Two strictly correlated electrons in a row of two Gaussian dots

On a continuous line, the density ρ is a sum of normalized peaks, with weights 1.1 for exp(−2x²) and 0.9 for exp(−(x − 4)²). Pairs at distance d repel with w = 1/d. V is the least mean repulsion of any plan, a joint distribution of the two positions with density ρ.

Bounds on the repulsion are rounded outwards (lower ones down, upper ones up). Gaps come from the printed numbers.

Let N(x) be the mean number to the left of x. For falling, convex w, Seidl's plan is optimal (Colombo, De Pascale and Di Marino): draw t uniformly from (0, 1), and put the electrons where N(x) = t and t + 1. It keeps the count in every interval as steady as whole numbers allow. Here the electrons' territories meet at x = 0.67.

To bound its energy, cut t into K equal slices. Since w is convex, a pair's mean repulsion in a slice is at least w at its mean distance (Jensen), and at most the chord of w there, drawn across all distances that the positions' ranges allow (w at the least, if they are unbounded). For K = 5, with the chords from unrounded positions:
t | ranges of the positions | mean positions | repulsion ≥ | ≤
0 to 0.2 | −∞ to −0.45, 0.67 to 3.14 | −0.726, 1.847 | 0.388 | 0.892
0.2 to 0.4 | −0.45 to −0.17, 3.14 to 3.70 | −0.306, 3.446 | 0.266 | 0.270
0.4 to 0.6 | −0.17 to 0.06, 3.70 to 4.10 | −0.06, 3.90 | 0.252 | 0.255
0.6 to 0.8 | 0.06 to 0.30, 4.10 to 4.54 | 0.176, 4.310 | 0.241 | 0.244
0.8 to 1 | 0.30 to 0.67, 4.54 to ∞ | 0.464, 4.948 | 0.223 | 0.259

Averaging over the slices, with the last upper bound standing for V in gap/V:
K | V ≥ | V ≤ | gap/V | time
1 | 0.264 | no bound | – | <0.01 s
2 | 0.268 | 0.845 | 204% | <0.01 s
5 | 0.2740 | 0.3840 | 39% | 0.01 s
20 | 0.2825 | 0.2910 | 3.0% | 0.05 s
100 | 0.28284 | 0.28364 | 0.28% | 0.2 s
500 | 0.282906 | 0.282995 | 0.031% | 1 s

The dual certificate is the Kantorovich potential u, whose slope at x is the leftward force from the other electron when one is at x. With u(−∞) = 0, uncertified and from unrounded positions:
x | ρ | N(x) | the other | u′ | u
−1 | 0.12 | 0.025 | 0.7 | 0.328 | 0.595
−0.5 | 0.53 | 0.175 | 3.0 | 0.081 | 0.721
0 | 0.88 | 0.550 | 4.0 | 0.062 | 0.756
0.5 | 0.53 | 0.925 | 5.0 | 0.050 | 0.784
1 | 0.12 | 1.075 | −0.7 | −0.328 | 0.682
1.5 | 0.011 | 1.099 | −0.7 | −0.212 | 0.548
2 | 0.0096 | 1.102 | −0.7 | −0.141 | 0.462
2.5 | 0.054 | 1.115 | −0.6 | −0.102 | 0.402
3 | 0.19 | 1.171 | −0.5 | −0.081 | 0.356
3.5 | 0.40 | 1.316 | −0.3 | −0.070 | 0.319
4 | 0.51 | 1.550 | 0.0 | −0.062 | 0.286
4.5 | 0.40 | 1.784 | 0.3 | −0.056 | 0.256
5 | 0.19 | 1.929 | 0.5 | −0.050 | 0.230
5.5 | 0.054 | 1.985 | 0.6 | −0.042 | 0.207

Moving the peaks, with their shapes fixed (K = 200):
centres | V ≥ | V ≤
0, 2 | 0.51554 | 0.51589
0, 3 | 0.36080 | 0.36110
0, 6 | 0.20642 | 0.20676
0, 8 | 0.16858 | 0.16893